28 strictly correlated electrons in a super-Gaussian dot with an exponential core

In the continuous plane, 28 electrons have a density ρ that is the sum of a part ∝ exp(−2r), holding 0.5, and a part ∝ exp(−r³/125), holding 27.5. Pairs at distance d repel with w = 1/√(d² + 1). V is the least mean repulsion of any plan, a joint distribution of the 28 positions with density ρ.

Bounds on V are rounded outwards (lower ones down, upper ones up), and percentages come from the printed numbers.

A first bound uses only ∫r²ρ ≈ 0.5·1.5 + 27.5·16.49 ≈ 454.2. As Σ_{i<j} d² = 28Σ|r_i|² − |Σr_i|², the mean d² of the 378 pairs is at most (2/27)·454.2 ≈ 33.64, and since w is falling and convex in d², V is at least 378 times w at that d²: V ≥ 64.2.

Upper bounds. The mean number N(r) within r is 1, 2, … at r = 0.793, 1.17, 1.47, 1.73, 1.96, 2.17, 2.36, 2.55, 2.73, 2.90, 3.07, 3.24, 3.40, 3.57, 3.74, 3.90, 4.07, 4.25, 4.43, 4.62, 4.82, 5.04, 5.28, 5.55, 5.87, 6.27, 6.87. Cut ρ into 2800 thin annuli of equal weight, deal them into 100 equally likely configurations, optimize each one's angles and rotate it at random. Placing electrons at N(r) = t, 1 + t, 2 + t, … for 0 < t < 1 gives V ≤ 87.274, the zigzag t, 2 − t, 2 + t, 4 − t, 4 + t, … gives 87.243, and annealing the deal gives 87.186 (23 s).

Lower bounds. Suppose w ≥ g = u(r) + u(r′) + Σ_{l≤L} K_l(r, r′) cos lθ at all radii and mutual angles θ, where each kernel K_l is positive semidefinite. Summed over all pairs and self-pairs, its term is a sum of squared multipole moments, which average at least those of ρ (zero for l > 0). So V ≥ 27∫ρu + ½∬ρρK₀ − ½Σ∫ρK_l(r, r). A semidefinite program finds g in 22 radial splines, and interval arithmetic checks it everywhere, lowering it slightly where needed. Gaps to the best plan are relative to its repulsion:
L | unknowns | V ≥ | gap | time | g at r = r′ = 3.6
0 | 253 | 58.080 | 33% | 5 s | 0.138
1 | 506 | 74.719 | 14% | 9 s | 0.193 + 0.088 cos θ
2 | 759 | 81.277 | 6.8% | 11 s | 0.224 + 0.131 cos θ + 0.045 cos 2θ
3 | 1012 | 84.268 | 3.3% | 14 s | 0.243 + 0.158 cos θ + 0.067 cos 2θ + 0.024 cos 3θ
4 | 1265 | 85.733 | 1.7% | 20 s | 0.257 + 0.179 cos θ + 0.084 cos 2θ + 0.039 cos 3θ + 0.015 cos 4θ
6 | 1771 | 86.843 | 0.39% | 31 s | 0.272 + 0.203 cos θ + 0.105 cos 2θ + 0.056 cos 3θ + 0.029 cos 4θ + 0.014 cos 5θ + 0.005 cos 6θ
8 | 2277 | 87.104 | 0.094% | 49 s | 0.279 + 0.215 cos θ + 0.115 cos 2θ + 0.065 cos 3θ + 0.036 cos 4θ + 0.020 cos 5θ + 0.010 cos 6θ + 0.004 cos 7θ + 0.001 cos 8θ
12 | 3289 | 87.145 | 0.047% | 100 s | 0.282 + 0.220 cos θ + 0.119 cos 2θ + 0.069 cos 3θ + 0.040 cos 4θ + 0.023 cos 5θ + 0.012 cos 6θ + 0.006 cos 7θ + 0.003 cos 8θ + 0.001 cos 9θ
Terms of g under 0.0005 in size are left out.

So 87.145 ≤ V ≤ 87.186. What follows is uncertified.

The bound's derivative approximates the Kantorovich potential v = δV/δρ; a trap −v would balance the repulsion. The last three columns are averages over the best plan, for an electron at r and for the count within r:
r | N(r) | ρ | v − v(8) | outward force | distance to nearest neighbour | count's variance
0.33 | 0.20 | 0.55 | 5.08 | 0.15 | 1.4 | 0.2
0.6 | 0.61 | 0.48 | 5.03 | 0.25 | 1.5 | 0.2
1.6 | 3.49 | 0.39 | 4.65 | 0.51 | 1.6 | 0.3
2.3 | 6.67 | 0.36 | 4.23 | 0.67 | 1.6 | 0.2
2.8 | 9.41 | 0.33 | 3.86 | 0.77 | 1.7 | 0.5
3.3 | 12.37 | 0.29 | 3.46 | 0.84 | 1.8 | 0.5
3.8 | 15.39 | 0.25 | 3.02 | 0.89 | 1.8 | 0.9
4.3 | 18.28 | 0.21 | 2.57 | 0.91 | 2.0 | 1.0
4.9 | 21.36 | 0.15 | 2.03 | 0.88 | 2.2 | 0.4
5.7 | 24.50 | 0.088 | 1.37 | 0.77 | 2.5 | 0.5
7.3 | 27.43 | 0.017 | 0.338 | 0.53 | 3.4 | 0.2
8 | 27.80 | 0.0065 | 0 | 0.45 | 3.9 | 0.2

How closely the rounded series for g follow w at r = r′ = 3.6 (rounded and not yet lowered, they can slightly exceed it):
θ | w | L = 1 | L = 2 | L = 4 | L = 12
15° | 0.729 | 0.278 | 0.390 | 0.538 | 0.669
30° | 0.473 | 0.269 | 0.360 | 0.447 | 0.473
45° | 0.341 | 0.255 | 0.317 | 0.341 | 0.340
60° | 0.268 | 0.237 | 0.267 | 0.258 | 0.268
75° | 0.222 | 0.216 | 0.219 | 0.211 | 0.223
90° | 0.193 | 0.193 | 0.179 | 0.188 | 0.194
105° | 0.172 | 0.170 | 0.151 | 0.173 | 0.172
120° | 0.158 | 0.149 | 0.136 | 0.157 | 0.159
150° | 0.142 | 0.117 | 0.133 | 0.136 | 0.143
180° | 0.138 | 0.105 | 0.138 | 0.138 | 0.137

Each program's dual is a relaxed pair distribution. In any plan 28 + 2⟨Σ_{i<j} cos lθ⟩ is a mean square, but these distributions need to keep it nonnegative only for l ≤ L:
l | L = 1 | L = 2 | L = 4 | L = 12 | plan
1 | 0.1 | 0.1 | 0.2 | 0.1 | 0.1
2 | −719 | 0.8 | 0.5 | 1.3 | 1.6
3 | 108 | −702 | 3 | 1.6 | 0.9
4 | 757 | 125 | 2.6 | 0.9 | 4
5 | −100 | 83 | −611 | 12 | 10
6 | −671 | 709 | 154 | 6 | 5